Bosons with three-body repulsion on the sawtooth chain at filling 1

Each site of the infinite sawtooth chain (a base chain of A sites, with a tip B joined to both ends of each base bond) holds any number of bosons, n = b†b. An A site (1/2 of all) has 2 tip bonds and 2 base bonds, and a B site has 2 tip bonds.
H = −Σ_tip K_ij − ½ Σ_base K_ij + Σ u_i, with K_ij = b_i†b_j + h.c. and u = −4n(n − 1) + (20/3)n(n − 1)(n − 2).
Bound e, the lowest energy per site at mean density ⟨n⟩ = 1.

Bounds and percentage ranges are rounded outwards (lower ends down, upper ends up), and the tail's coefficients down. Gaps and other percentages come from the printed numbers.

Anderson's bound writes H as a sum of overlapping cluster Hamiltonians h, each at least its lowest level. A chemical potential handles the density: replacing u by v = u + 4n shifts e by 4. Each h conserves N = Σ n, so small N can be diagonalized (levels at or near the minimum are rounded down, to certified floors). For the tail of large N, h is bounded by a sum of one-site floors, since ±K_ij ≤ n_i + n_j.
A tip bond, from A to B, has h = −K₁₂ + (1/3)v₁ + ½v₂. On |0, 2⟩, |1, 1⟩, |2, 0⟩ it is [0, −√2, 0; −√2, 10/3, −√2; 0, −√2, 0]. For N = 0…4 the lowest levels are 0, 0.613, −0.9368, −0.607, −0.867. For whole n the floor is (20/9)n³ − 8n² + (55/9)n ≥ 9n − 62/3 on A and (10/3)n³ − 12n² + (29/3)n ≥ 9n − 20 on B, so h ≥ 9N − 122/3, which is at least 4.3333 from N = 5 on.
A base bond has h = −½K₁₂ + (1/6)(v₁ + v₂). On |1, 1⟩, |2, 0⟩ (symmetrized) it is [4/3, −1; −1, 0]. For N = 0…4 the lowest levels are 0, 0.167, −0.5352, −0.479, −0.517. For whole n the floor is (10/9)n³ − 4n² + (55/18)n ≥ 5n − 71/6 on each end, so h ≥ 5N − 71/3, which is at least 1.3333 from N = 5 on.
So e ≥ −4 − 0.9368 + 1/2 × (−0.5352) ≥ −5.205.

For the star of bonds around an A site, let h be 0.9u + 4.04n at the centre, plus the mean of u + 4.59n − 2K over its 2 tip neighbours, plus the mean of 0.1u + 0.55n − 0.5K over its 2 base neighbours. For N = 0…7 the lowest levels are 0, 0.231, −0.269, −0.158, −0.3046, −0.249, −0.3, −0.18, and none is below −0.153 from there to N = 13. For whole n the floor is 6n³ − 21.6n² + 17.14n ≥ 6n − 16.12 on the centre, (10/3)n³ − 12n² + 9.9616n ≥ 6n − 13.411 on each of 2 tips and (1/3)n³ − 1.2n² + (107/120)n ≥ 6n − 18.3 on each of 2 tips, so h ≥ 6N − 79.542, which is at least 4.458 from N = 14 on. The stars add up to H with u replaced by u + 4.59n, so e ≥ −4.59 + 1/2 × (−0.3046) ≥ −4.743.

Trial states bound e from above. The best Gutzwiller product of one-site states that was found has probabilities P(0), P(1), … ≈ 0.316, 0.264, 0.413, 0.007, <0.001, … with |⟨b⟩| = 0.85 on A, and 0.456, 0.203, 0.338, 0.003, <0.001, … with |⟨b⟩| = 0.73 on B. From its unrounded amplitudes, on-site energy −2.928 and hopping −1.598 give e ≤ −4.526. Products of clusters of 2 sites, holding 1/2 of the tip bonds, give −4.560. Matrix-product states of bond dimension 2, 4, 8 and 12 give −4.593, −4.631, −4.635 and −4.635.

In the table, a cluster's bonds first have equal weights within a class, each with its share of its ends. Then each u, n and bond gets its own weight. The chemical potential is optimized for every entry. Sectors up to the listed N (lower for a row's smaller clusters) are certified one by one, on symmetric states, which hold the lowest level by Perron–Frobenius. A double star is a bond and every bond that touches it. A star's rim is the bonds among its tips. 'With all neighbours' adds every adjacent site, and all bonds among them. Gaps from the reweighted bounds to −4.635 are relative to T = 1.61, the size of the hopping energy in the matrix-product state.
clusters | sites | N ≤ | states in the largest sector | e ≥ (equal) | e ≥ (reweighted) | gap | seconds
bonds | 2, 2 | 24 | 25 | −5.205 | −5.202 | 35% | 0.2
triangles | 3 | 8 | 25 | −4.847 | −4.847 | 13% | 0.06
stars | 5, 3 | 13 | 756 | −4.802 | −4.742 | 6.6% | 0.8
stars with their rims | 5, 3 | 13 | 1204 | −4.783 | −4.716 | 5.0% | 0.8
double stars | 5, 7 | 17 | 50556 | −4.719 | −4.683 | 3.0% | 57
triangles with all neighbours | 7 | 17 | 50556 | −4.704 | −4.677 | 2.6% | 42
bonds with all neighbours | 5, 7 | 17 | 50556 | −4.720 | −4.677 | 2.6% | 29

Once averaged over the lattice's symmetries, a state has the same ⟨n⟩, ⟨u⟩ and ⟨K⟩ throughout each class, and reweighting exploits that. The optimum of the equally weighted triangles with all neighbours has these uncertified averages:
part | averages | its best share of the class's u or K
α: 2 A sites of degree 4 | ⟨n⟩ = 1.15, ⟨u⟩ = −3.60 | 0.89
β: 1 B site of degree 2 | ⟨n⟩ = 0.74, ⟨u⟩ = −2.26 | 0.52
γ: 2 B sites of degree 2 | ⟨n⟩ = 0.82, ⟨u⟩ = −2.52 | 0.48
δ: 2 A sites of degree 2 | ⟨n⟩ = 1.32, ⟨u⟩ = −4.35 | 0.11
2 tip bonds α–β | ⟨K⟩ = 1.14 | 0.51
1 base bond α–α | ⟨K⟩ = 1.16 | 0.55
2 tip bonds α–γ | ⟨K⟩ = 1.20 | 0.39
2 base bonds α–δ | ⟨K⟩ = 1.32 | 0.45
2 tip bonds γ–δ | ⟨K⟩ = 1.39 | 0.10
After reweighting, ⟨u⟩ = −3.67 on A sites, ⟨u⟩ = −2.52 on B sites, ⟨K⟩ = 1.25 on tip bonds and ⟨K⟩ = 1.31 on base bonds. Leaving the weights of n, of u or of the bonds unoptimized gives −4.696, −4.696 or −4.701. With all weights free, also making equivalent sites agree on every P(n) up to n = 4 gives −4.676. At the reweighted optimum (−4.677) the 7-site cluster has N = 6 and 8 with weights 0.41 and 0.59. Thus −4.676 ≤ e ≤ −4.635, and the Gutzwiller bound is too high by 6.7% to 9.4% of T.

With the hopping scaled by s, using reweighted stars with their rims:
s | e ≥ | Gutzwiller e ≤ | its largest |⟨b⟩|
1/4 | −4.033 | −3.999 | 0
1/2 | −4.146 | −4.000 | 0.10
3/4 | −4.370 | −4.174 | 0.73
5/4 | −5.150 | −4.956 | 0.90
3/2 | −5.639 | −5.430 | 0.93
2 | −6.723 | −6.451 | 0.96
As e is concave in s, the true hopping energy at s = 1 is at least (−5.639 + 4.635)/0.5 = −2.008 and at most (−4.635 + 4.37)/0.25 = −1.06.